Consistent marginals for the spin-1 Ising sawtooth chain with rhombic anisotropy and a field along z

Each cell n ∈ ℤ has spins aₙ and bₙ of length 1 (ħ = 1), and

H = Σₙ [−aˣₙbˣₙ − bˣₙaˣₙ₊₁ − 0.5 [aˣₙaˣₙ₊₁ + (aˣₙ)² − (aʸₙ)² + (bˣₙ)² − (bʸₙ)²] − 2 (aᶻₙ + bᶻₙ)].

Bound the ground-state energy per cell, e, by requiring a cluster's density matrix to look translation invariant.

Gaps and percentages come from the printed, rounded numbers, unless stated otherwise.

On the consecutive sites a₁, b₁, a₂, b₂ (written a₁…b₂), sharing each term equally among its copies gives

K = −(1/2) (aˣ₁bˣ₁ + aˣ₂bˣ₂ + aˣ₁aˣ₂) − bˣ₁aˣ₂ − (1/4) [(aˣ₁)² − (aʸ₁)² + (aˣ₂)² − (aʸ₂)² + (bˣ₁)² − (bʸ₁)² + (bˣ₂)² − (bʸ₂)²] − aᶻ₁ − aᶻ₂ − bᶻ₁ − bᶻ₂,

whose translates add up to H. The sectors of K begin at −4.6196 for even parity of the number of steps down from all spins up and −4.405 for odd. So e ≥ −4.6196 (bounds are verified and rounded outwards). Averaged over translations, the true state has the same reduced density matrix (marginal) on a₁b₁ and a₂b₂, and minimizing ⟨K⟩ under that condition raises the bound to −4.5346. To see what matters, each row below requires one more operator to have the same mean on all its copies in the cluster. Each was picked for its gain and simplicity, from up to 13 tried at that step.

operator | copies' means in the previous optimal density matrix | e ≥ | part of the full gain so far | lost if only this row is dropped (from unrounded values)
(bᶻₙ)² | 0.81, 0.95 | −4.5687 | 60% | 17%
(aᶻₙ)² | 0.88, 0.79 | −4.5452 | 88% | 0.8%
aᶻₙ(bˣₙ)² | 0.552, 0.479 | −4.5389 | 95% | under 0.1%
(aˣₙ)²bᶻₙ | 0.592, 0.611 | −4.5378 | 96% | 3%
(aˣₙ)²(bᶻₙ)² | 0.662, 0.654 | −4.5375 | 97% | 3%
aᶻₙ | 0.744, 0.735 | −4.5356 | 99% | 2%

The multipliers of these conditions add terms that cancel between translates. Rounded, they give the certificate

K′ = −0.5 aˣ₁bˣ₁ − 0.5 aˣ₂bˣ₂ − bˣ₁aˣ₂ − 0.5 aˣ₁aˣ₂ − 0.25 [(aˣ₁)² − (aʸ₁)²] − 0.25 [(aˣ₂)² − (aʸ₂)²] − 0.25 [(bˣ₁)² − (bʸ₁)²] − 0.25 [(bˣ₂)² − (bʸ₂)²] − 0.5 aᶻ₁ − 1.5 aᶻ₂ − bᶻ₁ − bᶻ₂ − (bᶻ₁)² + (bᶻ₂)² + 0.25 (aᶻ₁)² − 0.25 (aᶻ₂)² − 0.25 (aˣ₁)²bᶻ₁ + 0.25 (aˣ₂)²bᶻ₂ + 0.5 (aˣ₁)²(bᶻ₁)² − 0.5 (aˣ₂)²(bᶻ₂)².

The multiplier of aᶻₙ(bˣₙ)² rounds to zero. The sectors of K′ begin at −4.5403 for even parity and −4.461 for odd. So e ≥ −4.5403. The last row's −4.5356 uses the multipliers before rounding, and the full −4.5346 uses all the conditions, in separate certificates.

Matrix-product states of bond dimension χ give e ≤ −4.450 (χ = 2) and −4.453 (χ = 4 to 32). The best product state found has −4.4006, so the correlation energy is about 0.0524. The table's three lower bounds impose no condition, equal means for the terms of H, and equal marginals. The gap from the third to −4.453 is given relative to the correlation energy.

best cluster tried of each length | states | no condition | terms of H | marginals | gap | time
a₁b₁a₂ | 27 | −4.583 | −4.583 | −4.583 | 248% | 0.4 s
a₁…b₂ | 81 | −4.6196 | −4.535 | −4.5346 | 156% | 0.06 s
a₁…a₃ | 243 | −4.541 | −4.500 | −4.499 | 88% | 0.5 s

Hence −4.499 ≤ e ≤ −4.453. The lower bound comes from the marginals on a₁…a₃, by a separate certificate that is not printed. On a₁…a₃, operators outside H close 2% of the gap left at −4.500.

uncertified mean (a selection) | optimum on 4 spins | on 5 | trial state
aˣₙbˣₙ | 0.423 | 0.425 | 0.414
bˣₙaˣₙ₊₁ | 0.423 | 0.425 | 0.414
aˣₙaˣₙ₊₁ | 0.479 | 0.448 | 0.419
(aˣₙ)² − (aʸₙ)² | 0.373 | 0.370 | 0.361
(bˣₙ)² − (bʸₙ)² | 0.337 | 0.334 | 0.332
aᶻₙ | 0.740 | 0.738 | 0.735
bᶻₙ | 0.807 | 0.799 | 0.801
(bᶻₙ)² | 0.876 | 0.868 | 0.868

The optimum has entropy under 0.01 bits on a₁…b₂ but 0.71 on a₁b₁, a drop that no translation-invariant state can have. On a₁…a₃ the drop is 0.76 bits.

With coefficient g on O = aᶻₙ + bᶻₙ, equal marginals within a₁…a₃ and freshly optimized trial states with χ ≤ 16 give:

g | e ≥ | e ≤ | product state | gap | ⟨O⟩ at the optimum | in the trial state
−0.5 | −3.11350 | −3.11337 | −3.11308 | 45% | 0.350 | 0.349
−1 | −3.3775 | −3.3758 | −3.3732 | 65% | 0.709 | 0.701
−2 | −4.499 | −4.453 | −4.4006 | 88% | 1.536 | 1.535
−3 | −6.251 | −6.237 | −6.083 | 9.1% | 1.875 | 1.891
−4 | −8.1679 | −8.1631 | −8.0623 | 4.8% | 1.945 | 1.949